A quantum dot of 23 unit cubes in four layers

Layer 1:
· · · · ·
· · · · ·
A B C · ·
· · · · ·

Layer 2:
· · · · ·
D · E F ·
G H I J K
L M · · ·

Layer 3:
· · N · ·
O · P · ·
Q R S T ·
U · · · ·

Layer 4:
· · · · ·
· · · · ·
· · V W ·
· · · · ·

Layers are stacked along z, with x to the right and y up the page. Bound the lowest eigenvalue λ of the continuum −∇² in the union of A to W, with ψ = 0 on its surface. How is the kinetic energy shared between the directions?

Bounds, including the ranges in percent, are rounded outwards (lower ones down, upper ones up). Gaps and those ranges come from the printed bounds.

Enlarging the dot lowers λ, so the enclosing 5×4×4 box gives λ ≥ π²(1/25 + 1/16 + 1/16) ≥ 1.628. The ball of the same volume 23, with a radius just under 1.7642, lies lower too (Faber–Krahn), so λ ≥ π²/1.7642² ≥ 3.171. Along a wall-to-wall chord of length ℓ, the kinetic energy is at least π²/ℓ² per unit probability. Summed over the axis-parallel chords through a point, 1/ℓ² is 1/16 + 1/16 + 1/9 = 17/72 in S; 1/25 + 1/9 + 1/9 = 59/225 in G; 1/16 + 1/9 + 1/9 = 41/144 in Q; 1/25 + 1/16 + 1/4 = 141/400 in I; 1/25 + 1/9 + 1/4 = 361/900 in H and J; 1/9 + 1/4 + 1/4 = 11/18 in L; and no less in A, B, C, D, E, F, K, M, N, O, P, R, T, U, V and W. So λ ≥ 17π²/72 ≥ 2.330.

A plane section, which costs at least its own lowest level (certified separately), can replace two of the chords. Each cube then pays for its section and for the chord normal to it.

normal | sections and their lower bounds | a cheapest cube | λ ≥
x | ADGLOQU 3.26; CEINPSV 4.30; BHMR 8.10; FJTW 9.35; K 19.73 | G: 3.26 + π²/25 | 3.65
y | ABCGHIJKQRSTVW 1.78; EFP, LMU 9.58; DO 12.33; N 19.73 | G: 1.78 + π²/9 | 2.87
z | DEFGHIJKLM 4.28; NOPQRSTU 7.70; ABC 10.96; VW 12.33 | I: 4.28 + π²/16 | 4.89

The inscribed 3×1×3 box ABCGHIQRS gives λ ≤ 11π²/9 ≤ 12.07. A better trial state mixes the normalized ground states of four boxes, each extended by zero: u₁ on ABCGHIQRS (3×1×3, level 12.07), u₂ on DGLOQU (1×3×2, level 13.44), u₃ on EIPS (1×2×2, level 14.81) and u₄ on GHLM (2×2×1, level 14.81). Where they overlap, (∫uᵢuⱼ, ∫∇uᵢ·∇uⱼ) is (0.207, 0.684) for u₁u₂; (0.174, 0.812) for u₁u₃; (0.348, 1.63) for u₁u₄; (0.291, 1.77) for u₂u₄. These are rounded to the safe side, and ψ = 10u₁ + 6u₂ + 2u₃ + 5u₄ has ∫ψ² ≥ 249.06 and ∫|∇ψ|² ≤ 2504.09, so λ ≤ 10.06.

Hersch's method gives each shared face its own number p, and adds p∫ψ² over that face to the energy on one side and −p∫ψ² on the other, which changes nothing in total. Each cube then separates into intervals with these Robin coefficients at their ends (∞ at walls), and λ is at least the lowest cube's level. The table gives each interval's two coefficients and its ground state, with rounded constants and coordinates measured within the cube, and adds up the exact levels, each rounded down.

cube | x ends: ground state | y | z | level ≥
A | (∞, −0.2): sin(1.43x) | (∞, ∞): sin(πy) | (∞, −2.2): sinh(2.14z) | 2.05 + 9.86 − 4.58 = 7.33
B | (0.2, 0.1): cos(0.539x − 0.36) | (∞, ∞): sin(πy) | (∞, −1.8): sinh(1.68z) | 0.29 + 9.86 − 2.82 = 7.33
C | (−0.1, ∞): sin(1.50(1−x)) | (∞, ∞): sin(πy) | (∞, −2.2): sinh(2.14z) | 2.26 + 9.86 − 4.58 = 7.54
D | (∞, ∞): sin(πx) | (−2.4, ∞): sinh(2.36(1−y)) | (∞, 0.6): sin(1.88z) | 9.86 − 5.56 + 3.53 = 7.83
E | (∞, 1.8): sin(2.25x) | (−1.5, ∞): sinh(1.29(1−y)) | (∞, 0.9): sin(1.99z) | 5.04 − 1.66 + 3.97 = 7.35
F | (−1.8, ∞): sinh(1.68(1−x)) | (−0.9, ∞): sin(0.542(1−y)) | (∞, ∞): sin(πz) | −2.82 + 0.29 + 9.86 = 7.33
G | (∞, 0.2): sin(1.69x) | (1, 2.4): sin(1.56(1−y) + 0.58) | (2.2, 0.7): sin(1.44z + 0.58) | 2.85 + 2.44 + 2.08 = 7.37
H | (−0.2, 0): cosh(0.463(1−x)) | (2.2, ∞): sin(2.33(1−y)) | (1.8, 1): cos(1.48z − 0.88) | −0.22 + 5.41 + 2.18 = 7.37
I | (0, 1.1): cos(0.890x) | (∞, 1.5): sin(2.17y) | (2.2, 0.5): sin(1.37z + 0.56) | 0.79 + 4.72 + 1.86 = 7.37
J | (−1.1, 3.5): sinh(0.908(1−x) + 0.27) | (∞, 0.9): sin(1.99y) | (∞, 1.1): sin(2.06z) | −0.83 + 3.97 + 4.24 = 7.38
K | (−3.5, ∞): sinh(3.49(1−x)) | (∞, ∞): sin(πy) | (∞, ∞): sin(πz) | −12.21 + 9.86 + 9.86 = 7.51
L | (∞, 0.1): sin(1.63x) | (∞, −1): y | (∞, 1.5): sin(2.17z) | 2.66 + 4.72 = 7.38
M | (−0.1, ∞): sin(1.50(1−x)) | (∞, −2.2): sinh(2.14y) | (∞, ∞): sin(πz) | 2.26 − 4.58 + 9.86 = 7.54
N | (∞, ∞): sin(πx) | (−3.5, ∞): sinh(3.49(1−y)) | (∞, ∞): sin(πz) | 9.86 − 12.21 + 9.86 = 7.51
O | (∞, ∞): sin(πx) | (−1.9, ∞): sinh(1.80(1−y)) | (−0.6, ∞): sin(1.05(1−z)) | 9.86 − 3.24 + 1.10 = 7.72
P | (∞, ∞): sin(πx) | (−1.7, 3.5): sinh(1.66(1−y) + 0.51) | (−0.9, ∞): sin(0.542(1−z)) | 9.86 − 2.75 + 0.29 = 7.40
Q | (∞, 1): sin(2.03x) | (1.2, 1.9): cos(1.55y − 0.66) | (−0.7, ∞): sin(0.921(1−z)) | 4.11 + 2.39 + 0.84 = 7.34
R | (−1, −1): cosh(1.54x − 0.77) | (∞, ∞): sin(πy) | (−1, ∞): (1−z) | −2.39 + 9.86 = 7.47
S | (1, 1.4): cos(1.40x − 0.62) | (∞, 1.7): sin(2.22y) | (−0.5, 2.6): sin(0.681(1−z) + 0.26) | 1.96 + 4.94 + 0.46 = 7.36
T | (−1.4, ∞): sinh(1.14(1−x)) | (∞, ∞): sin(πy) | (−1.1, 1.3): sinh(1.08(1−z) + 1.2) | −1.31 + 9.86 − 1.16 = 7.39
U | (∞, ∞): sin(πx) | (∞, −1.2): sinh(0.790y) | (−1.5, ∞): sinh(1.29(1−z)) | 9.86 − 0.63 − 1.66 = 7.57
V | (∞, 1.4): sin(2.15x) | (∞, ∞): sin(πy) | (−2.6, ∞): sinh(2.57(1−z)) | 4.61 + 9.86 − 6.61 = 7.86
W | (−1.4, ∞): sinh(1.14(1−x)) | (∞, ∞): sin(πy) | (−1.3, ∞): sinh(0.978(1−z)) | −1.31 + 9.86 − 0.96 = 7.59

Hence λ ≥ 7.33, set by A, B and F, which beats the planes' 4.89. Subdividing tightens this. Each row below uses the optimal p on its grid for the lower bound, and Rayleigh–Ritz with piecewise triquadratic functions for the upper one. Graded parts grow as 1:3:5 from both ends.

parts per side | numbers p | functions | lower | upper | gap/upper | time
1 | 33 | 67 | 7.40 | 8.79 | 16% | 10 ms
2 equal | 408 | 951 | 7.72 | 8.59 | 10% | 70 ms
4 equal | 3840 | 9583 | 8.06 | 8.49 | 5.1% | 0.9 s
4 graded | 3840 | 9583 | 8.17 | 8.47 | 3.5% | 0.8 s
6 graded | 13608 | 34727 | 8.29 | 8.45 | 1.9% | 8.8 s

Let T be the ground state's kinetic energy along one axis. Multiplying that term by t is the same as dividing lengths along the axis by √t, and the new level is at most 8.45 + (t − 1)T.

axis | t | lower | upper | hence
x | 0.64 | 7.21 | 7.44 | T ≤ 3.45
x | 1.44 | 8.89 | 9.21 | T ≥ 1.00
y | 0.64 | 6.42 | 6.64 | T ≤ 5.64
y | 1.44 | 9.65 | 9.97 | T ≥ 2.72
z | 0.64 | 7.31 | 7.58 | T ≤ 3.17
z | 1.44 | 8.98 | 9.29 | T ≥ 1.20

With 8.29 ≤ λ ≤ 8.45, T is 11% to 42% of λ along x (the best trial state has 24.7%), 32% to 69% of λ along y (the best trial state has 50.3%) and 14% to 39% of λ along z (the best trial state has 25.0%).